Bounds on the addition energy of a 3×3 torus in the Hubbard model

The nine sites have one orbital each, and the 18 bonds are 1–2–3, 4–5–6, 7–8–9, 1–3, 1–4, 1–7, 2–5, 2–8, 3–6, 3–9, 4–6, 4–7, 5–8, 6–9 and 7–9. The Hamiltonian is H = −t Σ hᵢⱼ + U Σ nᵢ↑nᵢ↓, where hᵢⱼ = Σσ (c†ᵢσ cⱼσ + h.c.) hops along a bond. Here t = −1 and U = 8, so energies are in units of |t|.

E(N) is the lowest energy of this finite lattice model with N electrons and any spin. We bound Δ = E(9) + E(7) − 2E(8).

Bounds are rounded outwards (lower ones down, upper ones up, after a tiny safety margin that can shift even round values). Differences and percentages come from the printed numbers.

The one-electron levels are −2 (four times), 1 (four times) and 4, so eight free electrons close a shell below a gap of 3.000.

energy | N = 7 | N = 8 | N = 9 | second difference
free electrons | −14.000 | −16.000 | −15.000 | 3.000
least interaction energy | 0 | 0 | 0 | 0
best determinant found (upper bounds) | −6.427 | −4.766 | −2.985 | 0.120
Lanczos vector (upper bounds) | −8.387 | −7.190 | −4.144 | 1.849

The Lanczos vectors have spins 1/2, 0 and 1/2. To prove Δ > 0, lower bounds on E(7) and E(9) must add up to more than 2×(−7.190) = −14.380. For each N we minimize ⟨H⟩ over moments for which ⟨A†B⟩ is a positive semidefinite matrix and ⟨A†(Σnᵢ − N)⟩ = 0, averaging over the 72 permutations of the sites that preserve H, and verify the dual solution in interval arithmetic. For N = 7 and 9 every multiplet has a member with total Sᶻ = ½, so that is fixed too. At odd N, operators that lead to an impossible sector are set to annihilate the state. Rung 0 draws A and B from 1, cᵢσ, nᵢ, nᵢ↑nᵢ↓, cᵢ↑cᵢ↓ and the spins Sᵢ, and each later rung adds a family, all together with adjoints, spin-rotated images and i ↔ j.

rung | added | most moments | seconds | E(7) ≥ | E(8) ≥ | E(9) ≥ | Δ ≥ | Δ ≤
0 | – | 23 | 0.2 | −14.001 | −16.001 | −15.001 | −14.622 | 19.471
1 | nᵢ↓cᵢ↑ on the 9 sites | 31 | 0.2 | −10.182 | −9.040 | −6.492 | −2.294 | 5.549
2 | Sᶻᵢcⱼ↑ + S⁻ᵢcⱼ↓ on the 18 bonds | 75 | 0.4 | −9.220 | −8.117 | −5.319 | −0.159 | 3.703
3 | Sᶻᵢcₖ↑ + S⁻ᵢcₖ↓ on the 18 pairs i, k two bonds apart | 145 | 1.5 | −9.085 | −7.775 | −4.781 | 0.514 | 3.019
4 | three-site density matrices, ρ ⪰ 0 on the 42 connected triples | 252 | 2.9 | −9.051 | −7.766 | −4.781 | 0.548 | 3.001
5 | S⁺ᵢcⱼ↓ on the 18 bonds | 309 | 8.5 | −9.040 | −7.766 | −4.770 | 0.570 | 3.001
6 | c†ᵢσ cⱼσ′ and cᵢσ cⱼσ′ on the 18 bonds | 344 | 7.2 | −9.023 | −7.745 | −4.764 | 0.593 | 2.959
7 | nᵢcⱼ↑ on the 18 bonds | 424 | 13 | −8.980 | −7.697 | −4.756 | 0.644 | 2.863

Rung 3 is the first to prove Δ > 0. By the last, eight electrons are favoured over both 7 and 9 for every chemical potential between −7.190 + 8.980 = 1.790 and −4.756 + 7.190 = 2.434. Rung 3 shows that the determinants' 0.120 is too low. The last brackets on the three energies are 0.593, 0.507 and 0.612 wide, which makes that on Δ 2.219 wide, or 120% of the trial states' |Δ|.

Rung 7 gives these bounds when it is told less about the sector.

rung 7 with | E(7) ≥ | E(8) ≥ | E(9) ≥ | Δ ≥ | Δ ≤
no condition on Sᶻ | −9.075 | −7.697 | −4.839 | 0.466 | 2.863
only ⟨Σnᵢ⟩ = N | −9.075 | −7.697 | −4.839 | 0.466 | 2.863

These are some of the last rung's uncertified moments, with the symmetry-averaged trial states' in brackets.

moment | N = 7 | N = 8 | N = 9
⟨n₁⟩ | 0.778 (0.778) | 0.889 (0.889) | 1.000 (1.000)
Σ⟨nᵢ↑nᵢ↓⟩ | 0.214 (0.276) | 0.447 (0.507) | 0.543 (0.542)

Around other electron numbers, rung 7 gives:

N | E(N) ≥ | E(N) ≤ | Δ ≥ | trial Δ | Δ ≤
4 | −8.001 | −7.999 | – | – | –
5 | −8.881 | −8.451 | −0.545 | −0.127 | 0.733
6 | −9.446 | −9.030 | 0.199 | 1.222 | 2.054
7 | −8.980 | −8.387 | −0.369 | 0.554 | 1.740
8 | −7.697 | −7.190 | 0.644 | 1.849 | 2.863
9 | −4.756 | −4.144 | 0.835 | 1.814 | 3.038
10 | 0.244 | 0.716 | 0.622 | 2.183 | 3.127
11 | 6.810 | 7.759 | −0.972 | −0.144 | 1.754
12 | 14.302 | 14.658 | – | – | –